Anisotropic two-mode Rabi model: which of two sectors lies lower

A doublet (σz = ±1, σ₊ = σ₋† = |↑⟩⟨↓|) couples to untruncated oscillators a and b. In units of a's quantum,
H = a†a + b†b + 0.25σz + 0.1(abσ₊ + a†b†σ₋) + 0.2(a†b†σ₊ + abσ₋).
E₁ is the lowest energy among the states that H connects to |0,0,↑⟩ (no quanta in a, none in b), and E₂ the same for |0,1,↓⟩. Enclose E₂ − E₁.

Bounds are rounded outwards (lower ones down, upper ones up), and pivots are rounded down. Gaps come from the printed numbers.

First sector. abσ₋ annihilates |0,0,↑⟩, and a†b†σ₋ and a†b†σ₊ alternately generate |0,0,↑⟩, |1,1,↓⟩, |2,2,↑⟩, |3,3,↓⟩, |4,4,↑⟩, …. In this chain d(n) = ⟨n|H|n⟩ and β(n) = ⟨n−1|H|n⟩², counting sites from 0.
|2j,2j,↑⟩: d(2j) = 2j + 2j + 0.25 = 4j + 0.25, β(2j) = 0.04(2j)².
|2j+1,2j+1,↓⟩: d(2j+1) = (2j+1) + (2j+1) − 0.25 = 4j + 1.75, β(2j+1) = 0.01(2j+1)².
Thus d = 0.25, 1.75, 4.25, 5.75, 8.25, 9.75, 12.25, 13.75, … and β = 0, 0.01, 0.16, 0.09, 0.64, 0.25, 1.44, 0.49, ….

Second sector. abσ₊ annihilates |0,1,↓⟩, and a†b†σ₊ and a†b†σ₋ alternately generate |0,1,↓⟩, |1,2,↑⟩, |2,3,↓⟩, |3,4,↑⟩, |4,5,↓⟩, ….
|2j,2j+1,↓⟩: d(2j) = 2j + (2j+1) − 0.25 = 4j + 0.75, β(2j) = 0.01(2j+1)(2j).
|2j+1,2j+2,↑⟩: d(2j+1) = (2j+1) + (2j+2) + 0.25 = 4j + 3.25, β(2j+1) = 0.04(2j+2)(2j+1).
Thus d = 0.75, 3.25, 4.75, 7.25, 8.75, 11.25, 12.75, 15.25, … and β = 0, 0.08, 0.06, 0.48, 0.2, 1.2, 0.42, 2.24, ….

In the first sector, ψ = (20, −1) has Σψ² = 401 and Σdψ² = 100 + 1.75 = 101.75, and the links subtract 2(20√0.01) ≥ 4, so ⟨H⟩ ≤ (101.75 − 4)/401 ≤ 0.244. For any weight q > 0, a link can lower the energy by at most qψ(n)² + (β/q)ψ(n−1)², by a completed square. So H ≥ diag R, with R(n) = d(n) − q(n) − β(n+1)/q(n+1) and q(0) = 0. In the second sector, q(2j) = 1.25(2j+1) and q(2j+1) = 1.25(2j+2) give, for n ≥ 1,
R(2j) = 4j + 0.75 − 1.25(2j+1) − 0.032(2j+1) = 1.436j − 0.532,
R(2j+1) = 4j + 3.25 − 1.25(2j+2) − 0.008(2j+2) = 1.484j + 0.734.
Beyond site 3, R(n) ≥ R(4) = 2.34 ≥ x = 0.717, so there the pivots of H − x, eliminated inwards by p(n) = d(n) − x − β(n+1)/p(n+1), are at least q(n). From q(4) = 6.25, rounding down:
p(3): 6.533 − 0.2/6.25 → 6.501
p(2): 4.033 − 0.48/6.501 → 3.959
p(1): 2.533 − 0.06/3.959 → 2.517
p(0): 0.033 − 0.08/2.517 → 0.001
All are positive, so E₂ ≥ 0.717 > 0.244 ≥ E₁.

Conversely, for E₂, ψ = (10, −1) has Σψ² = 101 and Σdψ² = 75 + 3.25 = 78.25, and the links subtract 2(10√0.08) ≥ 5.65, so ⟨H⟩ ≤ (78.25 − 5.65)/101 ≤ 0.719. For E₁, q(2j) = 1.25(2j) and q(2j+1) = 1.25(2j+1) give
R(2j) = 4j + 0.25 − 1.25(2j) − 0.008(2j+1) = 1.484j + 0.242,
R(2j+1) = 4j + 1.75 − 1.25(2j+1) − 0.032(2j+2) = 1.436j + 0.436.
Beyond site 3, R(n) ≥ R(4) = 3.21 ≥ x = 0.242, and from q(4) = 5:
p(3): 5.508 − 0.64/5 → 5.38
p(2): 4.008 − 0.09/5.38 → 3.991
p(1): 1.508 − 0.16/3.991 → 1.467
p(0): 0.008 − 0.01/1.467 → 0.001
Hence 0.473 ≤ E₂ − E₁ ≤ 0.719 − 0.242 = 0.477.

With more digits, and the two gaps' sum relative to the splitting of about 0.475:
last site kept | E₁ | E₂ | both gaps/splitting | decided | time
1 | [0.24306, 0.24337] | [0.71820, 0.71840] | 0.0011 | yes | 9 ms
2 | [0.2431817, 0.2431829] | [0.7182103, 0.7182150] | 1.2e-5 | yes | 7 ms
3 | [0.243182059, 0.243182078] | [0.718211446, 0.718211464] | 7.8e-8 | yes | 7 ms
So 0.475029368 ≤ E₂ − E₁ ≤ 0.475029405 from the last row, against 0.5 without the coupling. The last row's upper states have ⟨a†a⟩ ≈ 0.00472, ⟨b†b⟩ ≈ 0.00472 and ⟨σz⟩ ≈ 0.991, against ⟨a†a⟩ ≈ 0.0126, ⟨b†b⟩ ≈ 1.01 and ⟨σz⟩ ≈ −0.975 (uncertified).

With the couplings scaled by λ:
λ | E₂ − E₁
0.25 | [0.498, 0.499]
0.5 | [0.493, 0.494]
0.75 | [0.485, 0.486]
1 | [0.475, 0.476]
1.25 | [0.461, 0.462]
1.5 | [0.444, 0.445]
2 | [0.404, 0.405]